Euler–Rayleigh sums for a finite-range well in three dimensions

(a) A particle in three dimensions has H = p² − λv, with ħ = 1, v = r for r < 1 and v = 0 beyond. Enclose the coupling λ₁ above which it has a negative level with angular momentum ℓ = 3. Also bound the next such coupling λ₂ with the same symmetry.
(b) As in (a), with v = r² in place of r.
(c) As in (a), with v = r⁴ in place of r.

Bounds are rounded outwards (lower ones down, upper ones up). Gaps and percentages come from the rounded numbers as printed.

(a) Writing ψ = r³Yf(r), with Y a spherical harmonic, makes f a radial function in 9 dimensions, with ∇²f = f″ + 8f′/r and weight r⁸. At zero energy f ∝ 1/r⁷ outside, so f′(1) = −7f(1). The regular solution of −∇²f = λvf is Σ(−λ)ᵏfₖ, with f₀ = 1, and each rⁿ in vfₖ puts rⁿ⁺²/((n + 2)(n + 9)) into fₖ₊₁. With cₖ = fₖ(1) + fₖ′(1)/7, Σ(−λ)ᵏcₖ is entire of order ½ and equals Π(1 − λ/λⱼ). Newton's identities give sₖ = Σλⱼ⁻ᵏ, and sₖ^(−1/k) < λ₁ < sₖ₋₁/sₖ.

Order 1:
  f₁ = r³/30
  c₁ = 1/21
  s₁ = c₁ = 1/21
so λ₁ ≥ 21.

Order 2:
  f₂ = r⁶/2340
  c₂ = 1/1260
  s₂ = c₁s₁ − 2c₂ = 1/441 − 1/630 = 1/1470
so λ₁ ≥ 38.3 and λ₁ ≤ 70.

Order 3:
  f₃ = r⁹/336960
  c₃ = 1/147420
  s₃ = c₁s₂ − c₂s₁ + 3c₃ = 1/30870 − 1/26460 + 1/49140 = 1/66885
so λ₁ ≥ 40.59 and λ₁ ≤ 45.5.

Order 4:
  f₄ = r¹²/76826880
  c₄ = 1/28304640
  s₄ = c₁s₃ − c₂s₂ + c₃s₁ − 4c₄ = 1/1404585 − 1/1852200 + 1/3095820 − 1/7076160 = 53/149822400
so λ₁ ≥ 41 and λ₁ ≤ 42.27.

So 41.00 ≤ λ₁ ≤ 42.27, a gap of 3.1% of λ₁ itself. Numerically (uncertified) λ₁ ≈ 41.127. On the same scale the lower bounds 21.00, 38.30, 40.59 and 41.00 miss it by 49%, 6.9%, 1.3% and 0.31%, and the upper bounds 70.00, 45.50 and 42.27 by 70%, 11% and 2.8%.

Removing the first term from s₂, which works best, gives λ₂ ≥ (1/1470 − 1/42.27²)^(−1/2) ≥ 91, against about 126.3 (uncertified).

(b) Order 1:
  f₁ = r⁴/44
  c₁ = 1/28
  s₁ = c₁ = 1/28
so λ₁ ≥ 28.

Order 2:
  f₂ = r⁸/5280
  c₂ = 1/2464
  s₂ = c₁s₁ − 2c₂ = 1/784 − 1/1232 = 1/2156
so λ₁ ≥ 46.4 and λ₁ ≤ 77.

Order 3:
  f₃ = r¹²/1203840
  c₃ = 1/443520
  s₃ = c₁s₂ − c₂s₁ + 3c₃ = 1/60368 − 1/68992 + 1/147840 = 1/113190
so λ₁ ≥ 48.37 and λ₁ ≤ 52.5.

Order 4:
  f₄ = r¹⁶/443013120
  c₄ = 1/134830080
  s₄ = c₁s₃ − c₂s₂ + c₃s₁ − 4c₄ = 1/3169320 − 1/5312384 + 1/12418560 − 1/33707520 = 59/331193940
so λ₁ ≥ 48.675 and λ₁ ≤ 49.594.

So 48.675 ≤ λ₁ ≤ 49.594, a gap of 1.9% of λ₁ itself. Numerically (uncertified) λ₁ ≈ 48.7486. On the same scale the lower bounds 28.000, 46.400, 48.370 and 48.675 miss it by 43%, 4.8%, 0.78% and 0.15%, and the upper bounds 77.000, 52.500 and 49.594 by 58%, 7.7% and 1.7%.

Removing the first term from s₂, which works best, gives λ₂ ≥ (1/2156 − 1/49.594²)^(−1/2) ≥ 132.1, against about 177.0 (uncertified).

(c) Order 1:
  f₁ = r⁶/78
  c₁ = 1/42
  s₁ = c₁ = 1/42
so λ₁ ≥ 42.

Order 2:
  f₂ = r¹²/17784
  c₂ = 1/6552
  s₂ = c₁s₁ − 2c₂ = 1/1764 − 1/3276 = 1/3822
so λ₁ ≥ 61.8 and λ₁ ≤ 91.

Order 3:
  f₃ = r¹⁸/8002800
  c₃ = 1/2240784
  s₃ = c₁s₂ − c₂s₁ + 3c₃ = 1/160524 − 1/275184 + 1/746928 = 1/254163
so λ₁ ≥ 63.34 and λ₁ ≤ 66.5.

Order 4:
  f₄ = r²⁴/5954083200
  c₄ = 1/1344470400
  s₄ = c₁s₃ − c₂s₂ + c₃s₁ − 4c₄ = 1/10674846 − 1/25041744 + 1/94112928 − 1/336117600 = 71/1156441650
so λ₁ ≥ 63.528 and λ₁ ≤ 64.085.

So 63.528 ≤ λ₁ ≤ 64.085, a gap of 0.88% of λ₁ itself. Numerically (uncertified) λ₁ ≈ 63.5610. On the same scale the lower bounds 42.000, 61.800, 63.340 and 63.528 miss it by 34%, 2.8%, 0.35% and 0.052%, and the upper bounds 91.000, 66.500 and 64.085 by 43%, 4.6% and 0.82%.

Removing the first term from s₂, which works best, gives λ₂ ≥ (1/3822 − 1/64.085²)^(−1/2) ≥ 234.7, against about 300.5 (uncertified).